Casimir bounds for a Heisenberg magnet on a graph of six sites and nine bonds

Site i has spin sᵢ and spin vector Sᵢ (ħ = 1). Enclose the lowest eigenvalue E₀ of
  (a) H = 2S₁·S₂ + S₁·S₃ + S₂·S₃ + 5S₂·S₄ + S₂·S₅ + 5S₂·S₆ + 5S₃·S₄ + 2S₃·S₅ + 2S₃·S₆, with all spins 3/2
  (b) H = S₁·S₂ + S₁·S₃ + S₂·S₃ + S₂·S₄ + S₂·S₅ + S₂·S₆ + S₃·S₄ + S₃·S₅ + S₃·S₆, with all spins 3/2
  (c) H = 3S₁·S₂ + S₁·S₃ + 4S₂·S₃ + 4S₂·S₄ + 4S₂·S₅ + 3S₂·S₆ + 4S₃·S₄ + 4S₃·S₅ + S₃·S₆, with all spins 1

(a) Giving each term its own lowest eigenvalue, E₀ ≥ −90. Larger blocks can do better, and the addition of angular momenta solves some of them.

If the spins of two groups of sites add up to p ≥ q, the scalar product of their spin vectors is at least −q(p + 1). Allowing stars (a site with some of its neighbours), write H as the sum of the left sides in
  3S₂·S₆ ≥ −3·(3/2)·(5/2) = −45/4
  S₂·(S₁ + S₄ + S₆) ≥ −(3/2)·(11/2) = −33/4
  S₂·(S₁ + S₃ + S₄ + S₅ + S₆) ≥ −(3/2)·(17/2) = −51/4
  S₃·(S₄ + S₅ + S₆) ≥ −33/4
  S₃·(S₁ + S₄ + S₅ + S₆) ≥ −(3/2)·7 = −21/2
  3S₄·(S₂ + S₃) ≥ −3·(3/2)·4 = −18
The shared terms add up: 3 + 1 + 1 = 5 for S₂·S₆; 1 + 1 = 2 for S₁·S₂, S₃·S₅, S₃·S₆; 1 + 1 + 3 = 5 for S₂·S₄, S₃·S₄. So E₀ ≥ −69.

Over all pairs of a group with total spin S, Σ Sᵢ·Sⱼ = [S(S+1) − Σ sᵢ(sᵢ+1)]/2. Allowing fully connected groups, write H as the sum of the left sides in
  3S₂·S₆ ≥ −45/4
  S₂·(S₁ + S₄ + S₆) ≥ −33/4
  S₂·(S₁ + S₄ + S₅ + S₆) ≥ −21/2
  S₃·(S₄ + S₅ + S₆) ≥ −33/4
  S₃·(S₁ + S₄ + S₅ + S₆) ≥ −21/2
  2S₄·(S₂ + S₃) ≥ −2·(3/2)·4 = −12
  S₂·S₃ + S₂·S₄ + S₃·S₄ ≥ (3/4 − 3·(15/4))/2 = −21/4
Here 3 + 1 + 1 = 5 for S₂·S₆; 1 + 1 = 2 for S₁·S₂, S₃·S₅, S₃·S₆; 1 + 1 + 2 + 1 = 5 for S₂·S₄, S₃·S₄. So E₀ ≥ −66. Allowing bipartite blocks (two groups with every bond between them) gains nothing.

For an upper bound, take the state with
  S₁ + S₄ + S₅ + S₆ (spin 6) and S₂ + S₃ (spin 3) coupled to spin 3 up, with scalar product −21 and ⟨S₁ᶻ⟩ = ⟨S₄ᶻ⟩ = ⟨S₅ᶻ⟩ = ⟨S₆ᶻ⟩ = 21/16, ⟨S₂ᶻ⟩ = ⟨S₃ᶻ⟩ = −9/8
In a group of sites at its largest spin p, Sᵢ acts as sᵢ/p times the group's spin, and an inner bond gives sᵢsⱼ. The moments follow from a rule: if spins p and q are coupled to total spin S with Sᶻ = S, the first has the mean z component [S(S+1) + p(p+1) − q(q+1)]/(2S + 2). This gives ⟨H⟩ = 2·(−21/8) − 21/8 + 9/4 + 5·(−21/8) − 21/8 + 5·(−21/8) + 5·(−21/8) + 2·(−21/8) + 2·(−21/8) = −465/8 = −58.125.

Hence −66 ≤ E₀ ≤ −58.125, a gap of 14% of the trial energy's depth below the spectrum's mean (at 0). Numerically (uncertified) E₀ ≈ −59.9229, so the lower bound has 77% of the slack.

(b) Term by term, E₀ ≥ −135/4.

Allowing stars, write H as the sum of the left sides in
  S₂·(S₁ + S₄ + S₅ + S₆) ≥ −21/2
  S₃·(S₁ + S₂ + S₄ + S₅ + S₆) ≥ −51/4
So E₀ ≥ −93/4 = −23.25.

Allowing fully connected groups, write H as the sum of the left sides in
  (3/4)S₂·(S₁ + S₄ + S₅ + S₆) ≥ −(3/4)·(3/2)·7 = −63/8
  (3/4)S₃·(S₁ + S₄ + S₅ + S₆) ≥ −63/8
  (1/4)[S₁·S₂ + S₁·S₃ + S₂·S₃] ≥ (1/4)(3/4 − 3·(15/4))/2 = −21/16
  (1/4)[S₂·S₃ + S₂·S₄ + S₃·S₄] ≥ −21/16
  (1/4)[S₂·S₃ + S₂·S₅ + S₃·S₅] ≥ −21/16
  (1/4)[S₂·S₃ + S₂·S₆ + S₃·S₆] ≥ −21/16
Here 3/4 + 1/4 = 1 for S₁·S₂, S₂·S₄, S₂·S₅, S₂·S₆, S₁·S₃, S₃·S₄, S₃·S₅, S₃·S₆; 1/4 + 1/4 + 1/4 + 1/4 = 1 for S₂·S₃. So E₀ ≥ −21. Allowing bipartite blocks gains nothing.

For an upper bound, take the state with
  S₁ + S₄ + S₅ + S₆ (spin 6) and S₂ + S₃ (spin 3) coupled to spin 3 up, with scalar product −21 and ⟨S₁ᶻ⟩ = ⟨S₄ᶻ⟩ = ⟨S₅ᶻ⟩ = ⟨S₆ᶻ⟩ = 21/16, ⟨S₂ᶻ⟩ = ⟨S₃ᶻ⟩ = −9/8
This gives ⟨H⟩ = −21/8 − 21/8 + 9/4 − 21/8 − 21/8 − 21/8 − 21/8 − 21/8 − 21/8 = −75/4 = −18.75.

Hence −21 ≤ E₀ ≤ −18.75, a gap of 12% of the trial energy's depth below the spectrum's mean (at 0). Numerically E₀ ≈ −18.7500, so the lower bound has all of the slack.

(c) Term by term, E₀ ≥ −56.

Allowing stars, write H as the sum of the left sides in
  S₂·(S₄ + S₅) ≥ −1·3 = −3
  3S₂·(S₁ + S₃ + S₄ + S₅ + S₆) ≥ −3·1·6 = −18
  3S₃·(S₄ + S₅) ≥ −3·1·3 = −9
  S₃·(S₁ + S₂ + S₄ + S₅ + S₆) ≥ −1·6 = −6
Here 1 + 3 = 4 for S₂·S₄, S₂·S₅; 3 + 1 = 4 for S₂·S₃, S₃·S₄, S₃·S₅. So E₀ ≥ −36.

Allowing fully connected groups, write H as the sum of the left sides in
  (5/2)S₂·(S₁ + S₄ + S₅ + S₆) ≥ −(5/2)·1·5 = −25/2
  2S₃·(S₄ + S₅) ≥ −2·1·3 = −6
  (1/2)S₃·(S₁ + S₄ + S₅ + S₆) ≥ −(1/2)·1·5 = −5/2
  (1/2)[S₁·S₂ + S₁·S₃ + S₂·S₃] ≥ (1/2)(0 − 3·2)/2 = −3/2
  (3/2)[S₂·S₃ + S₂·S₄ + S₃·S₄] ≥ (3/2)(0 − 3·2)/2 = −9/2
  (3/2)[S₂·S₃ + S₂·S₅ + S₃·S₅] ≥ −9/2
  (1/2)[S₂·S₃ + S₂·S₆ + S₃·S₆] ≥ −3/2
Here 5/2 + 1/2 = 3 for S₁·S₂, S₂·S₆; 5/2 + 3/2 = 4 for S₂·S₄, S₂·S₅; 2 + 1/2 + 3/2 = 4 for S₃·S₄, S₃·S₅; 1/2 + 1/2 = 1 for S₁·S₃, S₃·S₆; 1/2 + 3/2 + 3/2 + 1/2 = 4 for S₂·S₃. So E₀ ≥ −33. Allowing bipartite blocks gains nothing.

For an upper bound, take the state with
  S₁ + S₄ + S₅ + S₆ (spin 4) and S₂ + S₃ (spin 2) coupled to spin 2 up, with scalar product −10 and ⟨S₁ᶻ⟩ = ⟨S₄ᶻ⟩ = ⟨S₅ᶻ⟩ = ⟨S₆ᶻ⟩ = 5/6, ⟨S₂ᶻ⟩ = ⟨S₃ᶻ⟩ = −2/3
This gives ⟨H⟩ = 3·(−5/4) − 5/4 + 4 + 4·(−5/4) + 4·(−5/4) + 3·(−5/4) + 4·(−5/4) + 4·(−5/4) − 5/4 = −26.

Hence −33 ≤ E₀ ≤ −26, a gap of 27% of the trial energy's depth below the spectrum's mean (at 0). Numerically E₀ ≈ −26.8082, so the lower bound has 88% of the slack.